Ising model on the centred square lattice, with J₁, J₂′, J₃, J₃′ and h

The infinite centred square lattice consists of the integer points (x, y), of type A where x + y is even and B where it is odd, with metric R² = x² + y². Each site has a spin σ = ±1, and H = Σ J σᵢσⱼ − Σ h σᵢ, counting each pair once, with couplings labelled by symmetry class.

class | R² | example | pairs per site
1 | 1 | (0,0) to (1,0), A–B | 2
2′ | 2 | (1,0) to (0,1), B–B | 1
3 | 4 | (0,0) to (2,0), A–A | 1
3′ | 4 | (−1,0) to (1,0), B–B | 1

Bound the ground-state energy per site, E₀, for (J₁, J₂′, J₃, J₃′, h) = (4, 1, 1, 1, 1), (4, 4, 4, 3, 36), (6, 1, 4, 2, 1), (3, 1, 1, 1, 1), (20, 11, 9, 1, 13) and (4, 3, 2, 1, 5).

With spatial averages M = ⟨σ⟩ and C = ⟨σᵢσⱼ⟩, the energy per site is E = 2J₁C₁ + J₂′C₂′ + J₃C₃ + J₃′C₃′ − (1/2)hM_A − (1/2)hM_B. An inequality that holds in every state of a small cluster can be averaged over all the cluster's symmetry images. That makes it a linear constraint on these moments in any configuration, periodic or not. Below, a, b, c, … are the values on a cluster's sites, in order, and brackets give the classes of their pairs. Each step adds a constraint that the last optimum violates, and minimizes E again. The steps were picked from a wider search, with the final certificate known.

For (4, 1, 1, 1, 1), E = −(1/2)M_A − (1/2)M_B + 8C₁ + C₂′ + C₃ + C₃′. Term by term, E ≥ −12 at the moments (M_A, M_B, C₁, C₂′, C₃, C₃′) = (1, 1, −1, −1, −1, −1).
On the pair a (0,0), b (1,0) [types AB; in class 1], L₁ = ⟨(1−a)(1−b)⟩ = 1 − M_A − M_B + C₁ ≥ 0. It was −2 at the last optimum; now linear programming gives E ≥ −11 at (1, −1, −1, −1, −1, −1).
On (0,0), (2,0) [types AA; in class 3], L₂ = ⟨(1−a)(1−b)⟩ = 1 − 2M_A + C₃ ≥ 0. It was −2, but (0, 0, −1, −1, −1, −1) still reaches −11.
On the straight row a (−1,0), b (0,0), c (1,0) [types BAB; ab, bc in class 1; ac in 3′], ⟨(a+b+c)²⟩ = 3 + 4C₁ + 2C₃′ ≥ 1, as the sum is odd, so L₃ = 1 + 2C₁ + C₃′ ≥ 0. It was −2; now E ≥ −9 at (0, 0, −1, −1, −1, 1).
On (0,0), (1,0), (2,0) [types ABA; ab, bc in 1; ac in 3], (a+b+c)² ≥ 1 gives L₄ = 1 + 2C₁ + C₃ ≥ 0. It was −2; now E ≥ −7 at (1, −1, −1, −1, 1, 1).
On (0,0), (1,0), (0,1) [types ABB; ab, ac in 1; bc in 2′], (a+b+c)² ≥ 1 gives L₅ = 1 + 2C₁ + C₂′ ≥ 0. It was −2; now E ≥ −5 at (1, −1, −1, 1, 1, 1).
The certificate is E + 5 = (1/2)L₁ + L₃ + L₄ + L₅ + (3/2)(1 + C₁), in which no term is negative. From above, a search of periodic cells suggests σ = −1 on type A and σ = +1 on type B. Per cell 4 of 4, 0 of 2, 0 of 2 and 0 of 2 pairs are antiparallel, and the moments are (−1, 1, −1, 1, 1, 1), so E₀ = −5.
Relative to the ordering energy (a uniformly random configuration’s energy minus this one’s), 5, the gap went 140%, 120%, 120%, 80%, 40%, 0, and dropping one constraint reopens it to 20% (L₁), 40% (L₃), 40% (L₄) or 40% (L₅).

For (4, 4, 4, 3, 36), E = −18M_A − 18M_B + 8C₁ + 4C₂′ + 4C₃ + 3C₃′. With L₁ to L₅, E ≥ −31 at (1, 1, 1, −1, 1, −1).
On (1,0), (0,1) [types BB; in class 2′], L₆ = ⟨(1−a)(1−b)⟩ = 1 − 2M_B + C₂′ ≥ 0. It was −2; now E ≥ −23 at (1, 1, 1, 1, 1, −1).
On (−1,0), (1,0) [types BB; in class 3′], L₇ = ⟨(1−a)(1−b)⟩ = 1 − 2M_B + C₃′ ≥ 0. It was −2; now E ≥ −21 at (1, 0, 0, −1, 1, −1).
On (−1,0), (1,0), (0,1) [types BBB; ac, bc in 2′; ab in 3′], (a+b+c)² ≥ 1 gives L₈ = 1 + 2C₂′ + C₃′ ≥ 0. It was −2; now E ≥ −59/3 at (1, 1/3, 1/3, −1/3, 1, −1/3).
On the square a (0,−1), b (−1,0), c (1,0), d (0,1) [types BBBB; ab, ac, bd, cd in 2′; ad, bc in 3′], ⟨(a+b+c+d−1)²⟩ = 5 − 8M_B + 8C₂′ + 4C₃′ ≥ 1, so L₉ = 1 − 2M_B + 2C₂′ + C₃′ ≥ 0. It was −2/3; now E ≥ −19 at (1, 1/2, 1/2, 0, 1, 0).
The certificate is E + 19 = 8L₁ + 4L₂ + 2L₆ + 2L₇ + L₉ + 2(1 − M_A). Take σ = −1 only at (1,0), with periods (2,2), (2,−2) (8-site 2×2 cell). Per cell 4 of 16, 4 of 8, 0 of 8 and 4 of 8 pairs are antiparallel, which matches the optimum, so E₀ = −19.
Relative to the ordering energy, 19, the gap went 63%, 21%, 11%, 3.5%, 0, and dropping one constraint reopens it to 74% (L₁), 42% (L₂), 11% (L₆), 21% (L₇) or 3.5% (L₉). For general couplings the multipliers are 2J₁ on L₁, J₃ on L₂, (h − 4J₁ − 4J₃′)/4 on L₆, (4J₃′ + h − 4J₁ − 4J₂′)/8 on L₇, (4J₁ + 4J₂′ + 4J₃′ − h)/8 on L₉ and (h − 4J₁ − 4J₃)/2 on (1 − M_A). Varying h alone, the proof holds for 32 ≤ h ≤ 44. Above 44 the structure is beaten by σ = +1 everywhere, with moments (1, 1, 1, 1, 1, 1).

For (6, 1, 4, 2, 1), E = −(1/2)M_A − (1/2)M_B + 12C₁ + C₂′ + 4C₃ + 2C₃′. With L₁ to L₉, E ≥ −13/2 at (2/5, 1/5, −2/5, −1/5, −1/5, −1/5).
On the centred square a (0,−1), b (−1,0), c (0,0), d (1,0), e (0,1) [types BBABB; ac, bc, cd, ce in 1; ab, ad, be, de in 2′; ae, bd in 3′], ⟨(a+b+2c+d+e−1)²⟩ = 9 − 4M_A − 8M_B + 16C₁ + 8C₂′ + 4C₃′ ≥ 1, so L₁₀ = 2 − M_A − 2M_B + 4C₁ + 2C₂′ + C₃′ ≥ 0. It was −1; now E ≥ −19/3 at (1/3, −1/3, −1/3, −1/3, −1/3, −1/3).
On the sites of L₁₀, ⟨(a+b+c+d+e)²⟩ = 5 + 8C₁ + 8C₂′ + 4C₃′ ≥ 1, so L₁₁ = 1 + 2C₁ + 2C₂′ + C₃′ ≥ 0. It was −2/3; now E ≥ −31/5 at (1/5, 1/5, −1/5, 0, −3/5, −3/5).
The certificate is E + 31/5 = (3/20)L₂ + (29/20)L₃ + (77/20)L₄ + (1/20)L₇ + (1/5)L₁₀ + (3/10)L₁₁. Take σ = −1 only where 9x − y ≡ 0, 1, 4, 7, 10, 13, 14, 17 mod 20 (20-site cell). Per cell 24 of 40, 10 of 20, 16 of 20 and 16 of 20 pairs are antiparallel, which matches the optimum, so E₀ = −31/5.
Relative to the ordering energy, 31/5, the gap went 4.8%, 2.2%, 0, and dropping one constraint reopens it to 4.8% (L₂), 45% (L₃), 110% (L₄), 2.2% (L₁₀) or 2.2% (L₁₁). Dropping just L₇ costs nothing. The simpler choice of σ = −1 only where 5x − y ≡ 0, 3, 5, 6, 9 mod 12 (12-site cell) has moments (1/3, 0, −1/3, 0, −1/3, −1/3), so the certificate's nonzero term is L₇ = 2/3, and it lies (1/20)·(2/3) = 1/30 above the lower bound.

For (3, 1, 1, 1, 1), E = −(1/2)M_A − (1/2)M_B + 6C₁ + C₂′ + C₃ + C₃′. With L₁ to L₁₁, E ≥ −16/5 at (3/5, −1/5, −3/5, 1/5, 1/5, 1/5).
On a (0,0), b (1,0), c (2,0), d (0,1), e (1,1), f (2,1) [types ABABAB], add these lines, whose means follow the arrows:
  −(a + c + e) → −3M_A
  −(b + d + f) → −3M_B
  ab + ad + bc + be + cf + de + ef → 7C₁
  bd + bf → 2C₂′
  ac → C₃
Over 2⁶ states the least sum is −4, so L₁₂ = 4 − 3M_A − 3M_B + 7C₁ + 2C₂′ + C₃ ≥ 0. It was −4/5; now E ≥ −37/12 at (1/2, −1/3, −1/2, 0, 0, 0).
The certificate is E + 37/12 = (23/24)L₃ + (5/6)L₄ + (7/12)L₅ + (1/24)L₁₁ + (1/6)L₁₂. Take σ = −1 only where 5x − y ≡ 0, 1, 4, 7, 9, 11, 13, 15, 18, 21, 22 mod 24 (24-site cell). Per cell 36 of 48, 12 of 24, 12 of 24 and 12 of 24 pairs are antiparallel, and the moments are (1/3, −1/6, −1/2, 0, 0, 0), so E₀ = −37/12.
Relative to the ordering energy, 37/12, the gap went 3.8%, 0, and dropping one constraint reopens it to 62% (L₃), 51% (L₄), 19% (L₅), 0.25% (L₁₁) or 3.8% (L₁₂). The simpler choice of σ = −1 on type A and σ = +1 on type B has moments (−1, 1, −1, 1, 1, 1), so the certificate's nonzero term is L₁₁ = 2, and it lies (1/24)·2 = 1/12 above the lower bound.

For (20, 11, 9, 1, 13), E = −(13/2)M_A − (13/2)M_B + 40C₁ + 11C₂′ + 9C₃ + C₃′. With L₁ to L₁₂, E ≥ −148/7 at (1/7, 1/7, −1/7, −5/7, −5/7, 5/7).
On a (0,−1), b (1,−1), c (0,0), d (1,0), e (2,0), f (3,0), g (0,1), k (1,1) [types BAABABBA], add:
  −(b + c + e + k) → −4M_A
  −(a + g) − 2d → −4M_B
  4(bd + dk) + 2(cd + ef) + ab + ac + cg + gk → 16C₁
  2(ad + dg) → 4C₂′
  3bk + ce → 4C₃
  ag − 2df → −C₃′
  bc + ck − (be + ek) → 0, in a further class 2, with R² = 2
  ae + ak + bg + eg − 2(bf + fk) → 0, in a further class 4, with R² = 5
Over 2⁸ states the least sum is −9, so L₁₃ = 9 − 4M_A − 4M_B + 16C₁ + 4C₂′ + 4C₃ − C₃′ ≥ 0. It was −6/7; now E ≥ −211/10 at (2/5, −1/5, −2/5, −1/5, −1/5, 1/5).
The certificate is E + 211/10 = (67/10)L₄ + (9/2)L₅ + (21/20)L₁₁ + (21/10)L₁₂ + (1/20)L₁₃. Take σ = −1 only at (0,0), (1,0), (3,0), (−1,1), (2,1), (1,2), (3,2), (1,3), (0,4), with periods (4,−2), (2,4) (20-site √10×√10 cell). Per cell 28 of 40, 12 of 20, 12 of 20 and 8 of 20 pairs are antiparallel, and the moments are (1/5, 0, −2/5, −1/5, −1/5, 1/5), so E₀ = −211/10.
Relative to the ordering energy, 211/10, the gap went 0.20%, 0, and dropping one constraint reopens it to 14% (L₄), 11% (L₅), 1.1% (L₁₁), 2.5% (L₁₂) or 0.20% (L₁₃). The simpler choice of σ = −1 on type A and σ = +1 on type B has moments (−1, 1, −1, 1, 1, 1), so the certificate's nonzero term is L₁₁ = 2, and it lies (21/20)·2 = 21/10 above the lower bound.

For (4, 3, 2, 1, 5), E = −(5/2)M_A − (5/2)M_B + 8C₁ + 3C₂′ + 2C₃ + C₃′. With L₁ to L₁₃, E ≥ −24/5 at (1/5, 1/5, −1/5, −2/5, −3/5, 1/5).
On a (0,0), b (1,0), c (2,0), d (0,1), e (1,1), f (2,1), g (1,2) [types ABABABB], add:
  −2(a + c + e) → −6M_A
  −2(b + d + f) → −6M_B
  3(de + ef) + 2(ab + bc + be + eg) + ad + cf → 16C₁
  2(bd + bf) + dg + fg → 6C₂′
  3ac → 3C₃
  2df → 2C₃′
  af + cd − (ag + cg) → 0, in class 4
Over 2⁷ states the least sum is −9, so L₁₄ = 9 − 6M_A − 6M_B + 16C₁ + 6C₂′ + 3C₃ + 2C₃′ ≥ 0. It was −2/5; now E ≥ −14/3 at (1/6, 1/6, −1/6, −1/2, −2/3, 1/3).
On a (0,−1), b (1,−1), c (2,−1), d (−1,0), e (0,0), f (1,0), g (2,0), k (0,1), l (1,1), m (2,1) [types BABBABABAB], add:
  −2e − 3(b + g + l) → −11M_A
  −(a + k) − 2(c + m) − 5f → −11M_B
  3(bf + fg + fl) + 2(cg + de + ef + gm) + ae + bc + ek + lm → 21C₁
  2(cf + fm) + ad + af + dk + fk → 8C₂′
  4bl + 2eg → 6C₃
  cm → C₃′
  bg + gl − (be + el) → 0, in class 2
  bm + ce + cl + em − 2(bd + dl) → 0, in class 4
Over 2¹⁰ states the least sum is −14, so L₁₅ = 14 − 11M_A − 11M_B + 21C₁ + 8C₂′ + 6C₃ + C₃′ ≥ 0. It was −5/6; now E ≥ −23/5 at (1/5, 1/5, −1/5, −1/5, −3/5, −1/5).
The certificate is E + 23/5 = (1/20)L₂ + (3/4)L₄ + (1/10)L₁₀ + (2/5)L₁₁ + (1/5)L₁₄ + (1/10)L₁₅. Take σ = −1 only where 9x − y ≡ 0, 1, 3, 4, 7, 10, 14, 17 mod 20 (20-site cell). Per cell 24 of 40, 12 of 20, 16 of 20 and 12 of 20 pairs are antiparallel, which matches the optimum, so E₀ = −23/5.
Relative to the ordering energy, 23/5, the gap went 4.3%, 1.4%, 0, and dropping one constraint reopens it to 0.54% (L₂), 8.7% (L₄), 3.0% (L₁₁), 1.4% (L₁₄) or 1.4% (L₁₅). Dropping just L₁₀ costs nothing. As C₃′ = −1/5 + (19/15)L₂ + (4/3)L₄ + (38/15)L₁₀ − (1/5)L₁₁ − (3/5)L₁₄ − (2/15)L₁₅, any configuration within ε of E₀ has −1/5 − 3ε ≤ C₃′ ≤ −1/5 + (76/3)ε.

The searches whose results were kept took 1 s.